Exactly solvable pieces for the spin-3/2 Heisenberg model on a four-coordinated hexagonal net, J = (1, 1/2)

Spins 3/2 sit on an infinite four-coordinated hexagonal net. Its 3D cell has six sites (A1 to A6), and A4(0,0,1) is A4 shifted by (0,0,1) cells. Each cell's twelve bonds form two symmetry classes:
class 1, J₁ = 1: A1–A4, A1–A4(0,0,1), A2–A6, A2–A6(0,0,1), A3–A5, A3–A5(0,0,1) (making chains)
class 2, J₂ = 1/2: A1–A2, A1–A3, A2–A3, A4–A5(1,1,0), A4–A6(1,0,0), A5–A6(0,−1,0) (making triangles)
H = Σ J Sᵢ·Sⱼ counts each bond once, with ħ = 1. Bound the ground-state energy per site, e.

Decimal bounds are rounded outwards (lower ones down, upper ones up). Gaps and percentages come from the printed numbers.

Let cₖ be the mean of ⟨S·S⟩ over class k. The classes have 1 and 1 bonds per site, so e = c₁ + (1/2)c₂. An operator inequality on a small piece, averaged over its symmetry copies, constrains c₁ and c₂ in any state. Minimizing e under such constraints gives a lower bound. A piece's sites are numbered as listed, and a sum of spins shares its letter with its quantum number.

Single bonds allow −15/4 ≤ c₁, c₂ ≤ 9/4, so e ≥ −45/8, with the optimum c = (−15/4, −15/4).

Stars.
(a) On the three-arm star {A1, A2, A4, A4(0,0,1)}, K = S₂+S₃+S₄ and T = S₁+K give S₁·K = (1/2)T(T+1) − (1/2)K(K+1) − 15/8, with minimum −33/4 at (K, T) = (9/2, 3) (next −27/4 at (7/2, 2), then −21/4 at (5/2, 1)). Its bonds 1–3, 1–4 (class 1) and 1–2 (class 2) give 2c₁ + c₂ ≥ −33/4, which the last optimum's −45/4 violates.
By (a), e = (1/2)(2c₁ + c₂) ≥ −33/8, now at c = (−3, −9/4).

Simplices.
(b) On the triangle {A1, A2, A3}, T = S₁+S₂+S₃ gives S₁·S₂ + S₁·S₃ + S₂·S₃ = (1/2)T(T+1) − 45/8, with minimum −21/4 at T = 1/2 (next −15/4 at 3/2, then −5/4 at 5/2). Its three bonds of class 2 give 3c₂ ≥ −21/4, which the last optimum's −27/4 violates.
The new optimum also rests on a piece of an earlier kind.
(c) On the two-arm star {A1, A4, A4(0,0,1)}, K = S₂+S₃ and T = S₁+K give S₁·K = (1/2)T(T+1) − (1/2)K(K+1) − 15/8, with minimum −6 at (K, T) = (3, 3/2) (next −9/2 at (2, 1/2), then −7/2 at (3, 5/2)). Its two bonds of class 1 give 2c₁ ≥ −6, which the last optimum's −6 just meets.
By (c) and (b), e = (1/2)(2c₁) + (1/6)(3c₂) ≥ −3 − 7/8 = −31/8, now at c = (−3, −7/4).

Pieces with weighted inner bonds.
(d) On the 5-site piece {A1, A4, A4(0,0,1), A2, A3}, K = S₄+S₅, L = S₂+S₃+K and T = S₁+L give 4S₁·L + 3S₄·S₅ = 2T(T+1) − 2L(L+1) + (3/2)K(K+1) − 75/4, with minimum −153/4 at (K, L, T) = (1, 4, 5/2) and (2, 5, 7/2) (next −141/4 at (0, 3, 3/2) and (3, 6, 9/2)). Its bonds 1–2, 1–3 (class 1) and 1–4, 1–5, 4–5 (class 2), counted with their weights, give 8c₁ + 11c₂ ≥ −153/4, which the last optimum's −173/4 violates.
By (c) and (d), e = (7/22)(2c₁) + (1/22)(8c₁ + 11c₂) ≥ −21/11 − 153/88 = −321/88, now at c = (−3, −57/44).

Trial states give upper bounds.
Point the spins in a plane, with A1 at 0°, A2 at 120°, A3 at 240°, A4 at 180°, A5 at 60°, A6 at 300° in every cell. Then c₁ = (9/4)cos 180° and c₂ = (9/4)cos 120°, so e ≤ −45/16 = −2.8125.
Put A3, A4 and A6 down and A1, A2 and A5 up in every cell. Then 6 of 6 and 4 of 6 bonds are antiparallel, so c = (−9/4, −3/4) and e ≤ −21/8 = −2.625.
On each antiparallel bond of class 1, with i up and j down, now apply exp(−2iθ SˣᵢSʸⱼ), and write s = sin θ, u = cos θ. These gates commute, and a partner of spin S shortens a site's mean spin by u^(2S). Summing 2S over a site's partners gives m = 6. With g = uᵐ⁻¹, a gated bond's ⟨S·S⟩ is multiplied by gᵢgⱼ + s(gᵢ + gⱼ), and any other's by u^(2S) for each partner that its ends don't share:
  c₁ = −(9/4)u¹⁰ − (9/2)su⁵
  c₂ = −(3/4)u¹²
At s = 0.15, c ≈ (−2.6457, −0.6543) and e ≤ −2.9728.

Each row keeps the pieces above it, except in the last column. Gaps run from the exact fractions above to the −2.9728 of the gated state, relative to its magnitude.
pieces added | inequalities kept for these pieces (the strongest for each left side) | e ≥ | gap | e ≥ from these and single bonds
single bonds | 4 | −5.6250 | 89% | −5.6250
stars | 5 | −4.1250 | 39% | −4.1250
simplices | 1 | −3.8750 | 30% | −4.6250
pieces with weighted inner bonds | 14 | −3.6478 | 23% | −4.1250
The last column also rests on:
  for simplices, e = c₁ + (1/6)(3c₂) ≥ −15/4 − 7/8 = −37/8
  for pieces with weighted inner bonds, e = (7/11)c₁ + (1/22)(8c₁ + 11c₂) ≥ −105/44 − 153/88 = −33/8
Of the inequalities kept in all rows together, 16 aren't printed above, as no bound in the table needs them.

So −3.6478 ≤ e ≤ −2.9728. The gated state leaves slack 0.7086 in (c) and 9.8871 in (d). Multiplied by 7/22 and 1/22, that is 33% and 67% of the gap of 0.6750. With e ≤ −2.9728, the inequalities above force −3.000 ≤ c₁ ≤ −2.097; −1.750 ≤ c₂ ≤ 0.055.

Varying J₂ alone needs no new inequality. The bound is then a broken line:
J₂ | optimal c | e ≥
0 to 11/8 | (−3, −57/44) | −3 − (57/44)J₂
11/8 to 2 | (−19/8, −7/4) | −19/8 − (7/4)J₂